Covering a molecule with small reduced density matrices: 10 electrons in 7 orbitals of serine

Serine (C₃H₇NO₃, SMILES OCC(N)C(=O)O, with its heavy atoms numbered from the left). Bond lengths in Å: O1–C2 1.40; C2–H9 1.09. We keep 10 electrons in 7 localized RHF/6-31G orbitals, and freeze the other 46. Filled in the mean field: 1 = σ(O1–C2), 2 = sp(O1), 3 = σ(C2–H9), 4 = p(O1), 5 = sp(N). Empty: 6 = σ*(O1–C2), 7 = σ*(C2–H9).

H = Σ h_pq E_pq + ½ Σ (pq|rs)(E_pq E_rs − δ_qr E_ps), where E_pq = a_p†a_q + b_p†b_q, and a and b annihilate up and down electrons. Our bounds are for this finite model, defined by these rounded integrals, with h_pq = h_qp, (pq|rs) = (qp|rs) = (rs|pq) and all others zero. Repulsion integrals under 10 were replaced by their mean field. All energies are in millihartree.
h11 = −5184, h22 = −4914, h33 = −3678, h44 = −4652, h55 = −2399, h66 = −3939, h77 = −2791, h12 = −336, h13 = −142, h14 = −4, h15 = −14, h16 = −529, h17 = −46, h23 = −39, h25 = 8, h26 = −99, h27 = 89, h34 = −13, h35 = 7, h36 = 187, h37 = −308, h45 = −9, h56 = 77, h67 = 100
(11|11) = 798, (11|22) = 582, (11|33) = 397, (11|44) = 629, (11|55) = 157, (11|66) = 689, (11|77) = 401, (22|22) = 891, (22|33) = 281, (22|44) = 709, (22|55) = 128, (22|66) = 525, (22|77) = 279, (33|33) = 691, (33|44) = 286, (33|55) = 186, (33|66) = 443, (33|77) = 637, (44|44) = 758, (44|55) = 136, (44|66) = 547, (44|77) = 286, (55|55) = 711, (55|66) = 172, (55|77) = 182, (66|66) = 666, (66|77) = 447, (77|77) = 636
(12|12) = 36, (13|13) = 13, (14|14) = 54, (16|16) = 180, (17|17) = 13, (24|24) = 93, (26|26) = 37, (36|36) = 25, (37|37) = 160, (46|46) = 24, (67|67) = 25
(11|12) = 37, (11|13) = 17, (11|16) = 92, (11|26) = 50, (11|27) = −12, (11|36) = −37, (11|37) = 89, (11|56) = −20, (11|67) = −16, (22|12) = 28, (22|16) = 174, (22|23) = 10, (22|26) = −18, (22|27) = −39, (22|36) = −29, (22|37) = 30, (22|56) = −16, (22|67) = −16, (33|12) = 11, (33|13) = 17, (33|16) = −86, (33|17) = 23, (33|23) = −16, (33|26) = 29, (33|27) = 10, (33|67) = −18, (44|12) = 30, (44|16) = 171, (44|27) = −23, (44|36) = −28, (44|37) = 41, (44|56) = −17, (44|67) = −13, (55|16) = −19, (55|56) = 29, (66|12) = 19, (66|13) = 13, (66|16) = 25, (66|26) = 42, (66|36) = −25, (66|37) = 109, (66|56) = −17, (77|13) = 12, (77|16) = −88, (77|17) = 17, (77|23) = −14, (77|26) = 30, (77|27) = 12, (77|37) = −11, (77|67) = −12
(12|16) = 23, (12|26) = 28, (13|17) = 11, (13|36) = −16, (13|67) = −14, (14|24) = 38, (14|46) = 29, (16|27) = −13, (16|37) = −38, (17|36) = −14, (17|67) = −17, (24|46) = 17, (26|37) = 12, (36|67) = 21

We want to raise a lower bound on the energy E of the lowest singlet by treating small clusters of orbitals exactly. Which clusters should they be, and how much does it matter that they agree where they overlap? The variational 2-RDM (two-electron reduced density matrix) lower bound, or bootstrap, is a semidefinite program. Its unknowns are the one- and two-body moments (expectation values), and it minimizes ⟨H⟩ under conditions that the true state meets. The moments that it finds, the minimizer, need not be those of any state. They can be taken real, and averaged over spin rotations. We start with the sum rules ⟨N⟩ = 10, ⟨E_pq N⟩ = 10⟨E_pq⟩ and ⟨S²⟩ = 0, and with ⟨O†O⟩ ≥ 0 for every O that removes two electrons (the P condition), adds two (Q) or moves one (G). At each step we try several further conditions, and keep the cheapest that gains at least nine tenths as much as the best.

For orbital 1, say, n1 = E11, m1 = 2 − n1, S1 is its spin, and z1, s1 and d1 project on zero, single and double occupation. A configuration lists the number of electrons in each orbital. The upper bound comes from a truncated configuration-interaction (CI) trial state, here CISD (up to two electrons moved from 2222200), at −24267.220. Its main configurations, with their weights rounded down, are 2222200 98.1%, 2202202 0.82%, 0222220 0.74%, 1212211 0.09%, 2022220 0.03%, 1122220 0.02%. We build several such states with the help of full CI, which is affordable here, and pick one with a small error. Full CI also guides the search, by showing how much is left to gain. Numbers are computed in floating point unless they are called proved. Proved bounds are rounded outwards. Unproved energies and gains can be off by 1 in their last digit, as we round them so that they add up. Working uses the printed numbers, an expectation value given without working uses the unrounded moments, and a 0 may be a small number rounded.

Step 1. P, Q and G give −24268.851, which leaves a gap of 1.631. We show a few of the moments, rounded, in units of 10⁻⁵. We mostly pick ones that differ a lot from the trial state's, or that a test below depends on.
moment | meaning | trial state | minimizer
z3 | σ(C2–H9) empty | 832 | 924
m3n6 | holes in σ(C2–H9) times electrons in σ*(O1–C2) | 168 | 519
n6n7 | electrons in σ*(O1–C2) times electrons in σ*(C2–H9) | 124 | 523
S3·S6 | spin correlation of σ(C2–H9) and σ*(O1–C2) | 25 | 38
S3·S7 | spin correlation of σ(C2–H9) and σ*(C2–H9) | −50 | −45
E61² | a pair from σ(O1–C2) to σ*(O1–C2) | −17140 | −17847
E73² | a pair from σ(C2–H9) to σ*(C2–H9) | −17952 | −18776
Against the trial state, the minimizer changes the terms of H that move no electrons by +2.59. Among the others, it saves most on moving a pair from σ(C2–H9) to σ*(C2–H9) (−1.32), then a pair from σ(O1–C2) to σ*(O1–C2) (−1.27), then two electrons from σ(O1–C2) and σ(C2–H9) to σ*(O1–C2) and σ*(C2–H9) (−0.58).
With K = n6 + n7 electrons excited, ⟨K(K − 1)⟩/⟨K⟩ would be 1 for double excitations alone. It is 1.00 in the trial state and 1.22 in the minimizer, whose excitations come in larger bunches.

Erdahl's T1 condition is ⟨O†O + OO†⟩ ≥ 0 for any sum O of products of three annihilators. The three-body terms cancel. T2 is like T1, but for products of a creator followed by two annihilators. The negative eigenvalues of the whole T1 matrix, over spin orbitals, add up to −1107 in those units, with most weight on products of the orbitals 367 (19%), 137 (15%), 167 (13%) and 136 (12%). Those of T2 add up to −7653, led by 1†37 (6%), 6†37 (6%), 3†37 (6%) and 6†16 (5%).

To find the numbered tests, we scan thousands of simple inequalities at the minimizer, and pick a few that it breaks, favouring short ones with a large estimated gain.

(1) The spin of σ(C2–H9) can't pair fully with σ(O1–C2) and σ*(C2–H9) at once. They have spin j ≤ 1, and its product with a spin ½ is at least −(j + 1)/2. So S3·(S1 + S7) ≥ −s3.
⟨s3 + S1·S3 + S3·S7⟩ = 61 + (−40) + (−45) = −24, which is impossible. The trial state gives 11.7.

(2) The spin of σ*(O1–C2) can couple to σ(C2–H9) only while that holds one electron, and S3·S6 is −¾ in a singlet and ¼ in a triplet. So S3·S6 ≤ ¼ s3.
⟨¼ s3 − S3·S6⟩ = ¼(61) − 38 = −22.75, which is impossible. The trial state gives 6.2.

We can ask that a few orbitals have a positive reduced density matrix, with only the electron numbers and spins that the other orbitals can complete. Its higher moments are new unknowns, shared with any other condition on those orbitals.
A condition's cost is its number of Lagrange multipliers: one for an equation or inequality, and r(r + 1)/2 for each spin block with r rows, which makes 3724 for P, Q and G. Its least eigenvalue is that of its matrix at the current minimizer, in the moments' units, with a row for each distinct product of operators. Its gain is the rise in the bound when we add it and solve again. A density matrix has a row for each allowed state. Higher moments are chosen to make the least eigenvalue as large as possible, even where kept conditions share them.
We rank the small sets of orbitals by an estimate of their gain, and try the leading ones and a few others.
condition | cost | least eigenvalue | gain
density matrix of {3,6} | 15 | −12 | 0.046
density matrix of {1,3,4} | 91 | 0 | 0.000
density matrix of {1,3,6} | 91 | −4.8 | 0.212
density matrix of {1,3,7} | 91 | −7.5 | 0.570
density matrix of {3,6,7} | 91 | −8.3 | 0.707
We keep the density matrix of {3,6,7}, and the gap falls to 0.924.

T2′ extends T2 by letting each of its two squares add its own single annihilators, on any of the same orbitals, to O. Braces limit O to some orbitals. Doublet or quartet limits O to that spin.
How much of that density matrix was needed? Each of these follows from it, and is tried in its place.
condition | cost | least eigenvalue | gain | part of its gain
T1 on {3,6,7} | 37 | −30 | 0.196 | 28%
quartet T2 on {3,6,7} | 45 | −34 | 0.116 | 16%
density matrices of {3,6}, {3,7} and {6,7} | 45 | −12 | 0.049 | 7%
T2′ on {3,6,7} | 606 | −66 | 0.309 | 44%
T1 on {3,6,7} plus T2′ on {3,6,7} | 643 | – | 0.310 | 44%

Step 2. The unit is now 10⁻⁴.
moment | meaning | trial state | minimizer
m1m3 | holes in σ(O1–C2) times holes in σ(C2–H9) | 10 | 32
m3n6 | holes in σ(C2–H9) times electrons in σ*(O1–C2) | 17 | 42
n6n7 | electrons in σ*(O1–C2) times electrons in σ*(C2–H9) | 12 | 40
E61² | a pair from σ(O1–C2) to σ*(O1–C2) | −1714 | −1760
E73² | a pair from σ(C2–H9) to σ*(C2–H9) | −1795 | −1853
⟨K(K − 1)⟩/⟨K⟩ is 1.15, against 1.00 in the trial state.

An independent density matrix keeps its higher moments to itself, which matters only if it has two or more orbitals in common with another.
condition | cost | least eigenvalue | gain if independent | gain
density matrix of {1,2,7} | 91 | −0.21 | – | 0.015
density matrix of {1,3,6} | 91 | −0.25 | 0.056 | 0.077
density matrix of {1,3,7} | 91 | −0.20 | 0.022 | 0.033
density matrix of {2,3,6} | 91 | −0.10 | 0.005 | 0.011
We keep the density matrix of {1,3,6}, and the gap falls to 0.847.

Step 3. The unit is now 10⁻⁵.
moment | meaning | trial state | minimizer
d7 | σ*(C2–H9) doubly occupied | 827 | 897
m3n6 | holes in σ(C2–H9) times electrons in σ*(O1–C2) | 168 | 385
n6n7 | electrons in σ*(O1–C2) times electrons in σ*(C2–H9) | 124 | 360
S1·S7 | spin correlation of σ(O1–C2) and σ*(C2–H9) | 22 | 30
E61² | a pair from σ(O1–C2) to σ*(O1–C2) | −17140 | −17650

The negative eigenvalues of T1 add up to −643, led by 367 (20%), 137 (19%), 167 (17%) and 136 (7%). Those of T2 add up to −4169, led by 6†37 (6%), 7†67 (5%), 7†37 (5%) and 1†16 (5%).

(3) The spin of σ(O1–C2) can couple to σ*(C2–H9) only while that holds one electron. So S1·S7 ≤ ¼ s7.
⟨¼ s7 − S1·S7⟩ = ¼(101) − 30 = −4.75, which is impossible. The trial state gives 9.4.

condition | cost | least eigenvalue | gain if independent | gain
density matrix of {1,7} | 15 | −2.8 | – | 0.005
density matrix of {1,2,3} | 91 | −1.3 | 0.022 | 0.066
density matrix of {1,2,7} | 91 | −2.3 | – | 0.044
density matrix of {1,3,7} | 91 | −1.1 | 0.012 | 0.038
density matrix of {1,4,6} | 91 | 0 | 0.000 | 0.000
density matrix of {1,6,7} | 91 | −2.2 | 0.044 | 0.075
The last addition has raised the gain of the density matrix of {1,2,7} from 0.015 to 0.044. We keep the density matrix of {1,6,7}, and the gap falls to 0.772.

In one more step we solve with 4 conditions, but the one that we would keep narrows the gap by only 4%. We stop without it.

These three additions cost 273. Leaving out each addition in turn would lose 0.603, 0.038 and 0.075. For comparison, P, Q and G would leave 0.682 with the density matrices of all triples at a cost of 3185, or 0.459 with all of T1 at a cost of 6958, or 0.350 with all of T2′ at a cost of 74781.

For the conditions that we kept, the Lagrange multipliers write H as a constant plus terms with nonnegative expectation values (a sum-of-squares certificate, too long to print). Rounding them and the trial state, checking in exact arithmetic and rounding the result outwards proves −24267.993 ≤ E ≤ −24267.220.
Evaluating the certificate in the trial state shows where the remaining gap is, rounded so as to add up: 0.033 in P, 0.061 in Q, 0.304 in G, 0.196 in the density matrix of {3,6,7}, 0.048 in the density matrix of {1,3,6} and 0.130 in the density matrix of {1,6,7}. Full CI gives −24267.569, so 0.349 of the gap is the trial state's own error.